Weighted clusters for the spin-3/2 Heisenberg model on a six-coordinated tetragonal net, J = (1, 0.6)

Spins 3/2 sit on an infinite six-coordinated tetragonal net. Its 3D cell has four sites (A1 to A4), and A2(−1,0,−1) is A2 shifted by (−1,0,−1) cells. Each cell's twelve bonds form two symmetry classes:
class 1, J₁ = 1: A1–A2, A1–A2(−1,0,−1), A1–A3, A1–A3(0,1,−1), A2–A4, A2–A4(0,1,1), A3–A4, A3–A4(−1,0,1) (making separate nets)
class 2, J₂ = 0.6: A1–A1(0,0,1), A2–A2(0,0,1), A3–A3(0,0,1), A4–A4(0,0,1) (making chains)
H = Σ J Sᵢ·Sⱼ counts each bond once, with ħ = 1. Bound the ground-state energy per site, e.

Bounds are rounded outwards (lower ones down, upper ones up), and a tiny safety margin can shift even round values. Gaps and percentages come from the printed numbers.

Let c₁, c₂ be the means of ⟨S·S⟩ over each class. Then e = 2c₁ + 0.6 c₂. Adding angular momenta shows 4c₁ ≥ −21/2 on a four-arm star (A1, A2, A3, A2(−1,0,−1), A3(0,1,−1)) and 4c₁ + 2c₂ ≥ −15 on a six-arm star (A1, A2, A3, A1(0,0,1), A1(0,0,−1), A2(−1,0,−1), A3(0,1,−1)). Multiplying by 0.2 and 0.3 and summing gives e ≥ −6.6000.

Any state bounds e from above. These repeat a unit along the given cell vectors, perhaps with commuting or disjoint gates on top, so that interval arithmetic can evaluate them on the infinite lattice.
optimized unit | repeated by | e ≤
eight unentangled spins | (1,0,1) (0,1,1) (0,0,2) | −5.85 + 10⁻⁶
eight spins with 24 commuting gates exp(−iθSᶻSᶻ), one a bond, in local axes | (1,0,1) (0,1,1) (0,0,2) | −6.2008
one 8-site cluster | (1,0,1) (0,1,1) (0,0,2) | −6.0381
one 8-site cluster joined by four 2-site gates | (1,0,1) (0,1,1) (0,0,2) | −6.1205

For Anderson's cluster bound, spread one cell's total couplings, 8 for c₁ and 2.4 for c₂, over the matching terms in a cluster, to make an operator W. Averaged over its symmetry copies, ⟨W⟩ = 4e in the ground state, so e ≥ λ/4 for its lowest eigenvalue λ. The weights can be tuned, and other terms added with weights that cancel over equivalent places, since neither changes that average. These are five of 25 clusters tried with tuned weights, each the best trade-off of bound and simplicity in its size range, except IV, picked as a weaker contrast:
I, A1 with three of its six neighbours: A1, A1(0,0,−1), A1(0,0,1), A3
II, A1 with four of its six neighbours: A1, A1(0,0,−1), A1(0,0,1), A3, A2(−1,0,−1)
III, A1 with five of its six neighbours: A1, A1(0,0,−1), A1(0,0,1), A3, A2(−1,0,−1), A2
IV, a class-2 bond with four of its ten neighbours: A1, A1(0,0,1), A2, A3, A2(−1,0,0), A3(0,1,0)
V, A1 with its six neighbours: A1, A1(0,0,1), A1(0,0,−1), A2, A3, A2(−1,0,−1), A3(0,1,−1)

The table has certified lower bounds on e, with the number of free weights in brackets. The gap is from a row's best bound to the best trial state's energy, relative to that energy's magnitude, 6.2008.
cluster | sites | bonds by class | equal weights | tuned weights | added pair terms | added four-site terms | gap | seconds
I | 4 | 1+2 | −8.0862 | −8.0862 (1) | −8.0862 (2) | none free | 30% | 0.1
II | 5 | 2+2 | −7.0853 | none free | none free | none free | 14% | <0.1
III | 6 | 3+2 | −6.7174 | −6.7174 (3) | −6.7174 (14) | −6.7174 (29) | 8.3% | 0.2
IV | 6 | 4+1 | −7.2037 | none free | none free | none free | 16% | <0.1
V | 7 | 4+2 | −6.5292 | none free | none free | not run | 5.3% | 0.2
The 5 sites of II beat the 6 of IV by 0.1184.

Number the sites of V from 1 to 7. Equal weights put 2 for c₁ on 1–4, 1–5, 1–6, 1–7; 1.2 for c₂ on 1–2, 1–3. For total Sᶻ = 11/2, 13/2, 15/2, 17/2, 19/2, W's lowest levels are −26.1165, −26.1165, −26.1165, −11.4370, 5.0612, and no other sector goes below the least of them. Interval Cholesky factorization proves W ≥ −26.1165, so e ≥ −6.5292.

So −6.5292 ≤ e ≤ −6.2008, which is 0.3508 to 0.6792 below the unentangled state's −5.85. Quantum Monte Carlo on 768 sites at temperature 1/20 gives an uncertified −6.2507 ± 0.0013, 85% of the way from the lower bound to the upper.
uncertified mean | optimum of cluster V | best trial state | difference × coefficient in e
c₁ | −2.5621 | −2.4142 | 0.2958
c₂ | −2.3416 | −2.2874 | 0.0325
The last column adds up to 0.3283, which differs from cluster V's gap of 0.3284 owing to rounding.

Retuning cluster III, without added terms, at other values of J₂ gives these bounds, beside its uncertified means:
J₂ | e ≥ | c₁ | c₂
0 | −5.5001 | −2.75 | 0.47
0.2 | −5.8656 | −2.74 | −1.95
0.4 | −6.2757 | −2.71 | −2.14
0.8 | −7.1825 | −2.64 | −2.37
1 | −7.6654 | −2.61 | −2.45
1.4 | −8.6706 | −2.54 | −2.57
Used as a trial state at another J₂, the original ground state has energy e + (c₂)(J₂ − 0.6), which can't be below that row's bound. Since e ≤ −6.2008, J₂ = 1.4 gives c₂ ≥ (−8.6706 + 6.2008)/0.8 ≥ −3.088 and J₂ = 0 gives c₂ ≤ (−5.5001 + 6.2008)/(−0.6) ≤ −1.167.